The B–S midpoint density in FBS from energy bounds alone

FBS is linear, in the order F–B–S along z. It has F–B = 1.28 Å and B–S = 1.62 Å. Ĥ is the Coulomb Hamiltonian of 10 electrons (20 more are frozen) in 8 orbitals: 2π⁴ 9σ² 3π⁴ of Hartree–Fock (RHF) in cc-pVDZ, and the span of their 3 most occupied MP2 natural virtuals. Its rounded integrals define a finite-basis problem, not the continuum one. Energies are in mEh, with totals counted from E(RHF) = −521.734 Eh. The Fock levels are 2π −758 (90% on F), 9σ −541 (77% on S), 3π −401 (79% on S), 4π 250 (69% on B) and 10σ 461. Percentages are uncertified weights of orbitals on atoms and, below, of vectors in excitations i → a of the RHF determinant (only the largest are listed).

ψ is the lowest of 326 ¹A₁ states (in C₂v), and A is the B–S midpoint density, the density of all electrons halfway between those nuclei (in a₀⁻³). Operators are projected on these states. Enclose ⟨A⟩ in ψ from the concavity of the lowest energy of Ĥ + λA, using a sharp floor under the second level and these trial states, found anew at each λ in fixed orbitals: configuration interaction truncated by excitation rank. Bounds are rounded outwards. Widths are taken from the printed bounds; other table entries, intermediate steps and diagnostics use unrounded values.

As exceptions, the worked example's bounds on ⟨A⟩, its δ, each λ* and ratios quoted in the text come from the printed numbers. The Ritz bound U is rounded up, and Temple's L down.

The RHF value is 0.212. A's spectrum lies between A₋ = 0.125 and A₊ = 0.233. With ψ as a trial state, the lowest ¹A₁ level of Ĥ + λ(A − 0.212) obeys E₀(λ) ≤ E₀(0) + λ(⟨A⟩ − 0.212). So ⟨A⟩ is enclosed by a Ritz bound U ≥ E₀(0) and Temple's L = E − σ²/(β − E) ≤ E₀(±λ), where E and σ are a trial state's mean energy and spread. β is the second level (at λ = 0, 97% 3π → 4π) rounded down, and is proved by an untimed Cholesky factorization after lifting the lowest state. λ is in mEh per a₀⁻³.

CISDT (127 functions) has U = −61.5. At λ = 5000, L = −101.73 − 73.879²/(250 + 101.73) ≈ −117.3, so ⟨A⟩ ≥ 0.212 + (−117.3 + 61.5)/5000 ≈ 0.200. At λ = −5000, L = −81.01 − 76.057²/(266 + 81.01) ≈ −97.7, so ⟨A⟩ ≤ 0.212 + (−61.5 + 97.7)/5000 ≈ 0.220.
λ | E | σ | β | L | ⟨A⟩
−20000 | −280.3 | 76.8 | 68 | −297.3 | ≤ 0.224
−10000 | −132.4 | 74.7 | 215 | −148.5 | ≤ 0.221
−5000 | −81.0 | 76.1 | 266 | −97.7 | ≤ 0.220
−2000 | −64.1 | 77.1 | 284 | −81.2 | ≤ 0.222
−1000 | −61.8 | 77.3 | 286 | −79.0 | ≤ 0.230
0 | −61.6 | 77.3 | 287 | −78.8 | –
1000 | −63.7 | 77.2 | 285 | −80.8 | ≥ 0.192
2000 | −68.4 | 76.8 | 281 | −85.3 | ≥ 0.200
5000 | −101.7 | 73.9 | 250 | −117.3 | ≥ 0.200
10000 | −244.3 | 73.2 | 67 | −261.6 | ≥ 0.191
20000 | −862.7 | 119 | −780 | −1033.2 | ≥ 0.163

Summed over excited states, the uncertified curvature −E₀″(0) is χ = 2×0.0132²/479 (79% 3π → 4π) + 2×0.00855²/756 (75% 2π → 4π) + 2×0.0217²/799 (67% 9σ → 10σ) + 2×0.00654²/1076 (74% 9σ² → 4π²) + … ≈ 2.31×10⁻⁶. If the uncertainty δ = U − L(0) = 17.3 and χ stayed constant, ±λ would give a width of 2δ/λ + χλ, which is least, 0.018, at λ* = √(34.6/(2.31×10⁻⁶)) ≈ 3900. Of the actual 0.020, rounding aside, about 65% comes from curvature, 30% from the errors of L and the rest from the error of U.

For each trial space, trying round λ in a range set by λ*, the excitation gap and A's spread, and with the width in units of 0.00116, the distance from RHF's 0.21223 to the uncertified true 0.21107:
trial | dimension | ms each | δ | λ* | best λ tried | lower | upper | width
RHF | 1 | <0.1 | 320 | 17000 | 5000, −10000 | A₋ | A₊ | 93
CISD | 43 | 0.3 | 23 | 4500 | ±5000 | 0.196 | 0.221 | 22
CISDT | 127 | 0.7 | 17 | 3900 | ±5000 | 0.200 | 0.220 | 17
CISDTQ | 249 | 2 | 0.81 | 840 | ±1000 | 0.2089 | 0.2129 | 3.4
CISDTQ5 | 308 | 4 | 0.17 | 380 | ±500 | 0.2101 | 0.2120 | 1.6

From CISDT to CISDTQ5, δ shrinks 100-fold and the width 11-fold. The RHF value, 0.21223, is first excluded by CISDTQ5, and that proves that correlation in this space lowers ⟨A⟩ by 0.0002 to 0.0022 a₀⁻³. Of the uncertified shift, −0.00116, changes of occupation (chiefly 2π −0.004, 9σ −0.030, 3π −0.062, 4π +0.073 and 10σ +0.023) supply −0.00108. The other −0.00008 is off-diagonal, A_pq times the density matrix, with its largest term from 9σ–10σ (2×0.0209×(−0.00179) ≈ −7.5×10⁻⁵).

Varying F–B, with new orbitals but λ kept near its best value above, CISDTQ5 gives:
F–B | RHF value | β − U | δ | λ | lower | upper
1.10 Å | 0.2115 | 373 | 0.12 | 200, −500 | 0.2094 | 0.2112
1.28 Å | 0.2122 | 351 | 0.17 | ±500 | 0.2101 | 0.2120
1.50 Å | 0.2121 | 335 | 0.23 | ±500 | 0.2099 | 0.2119
1.70 Å | 0.2114 | 325 | 0.25 | ±500 | 0.2092 | 0.2111
2.00 Å | 0.2097 | 322 | 0.045 | ±200 | 0.20764 | 0.20847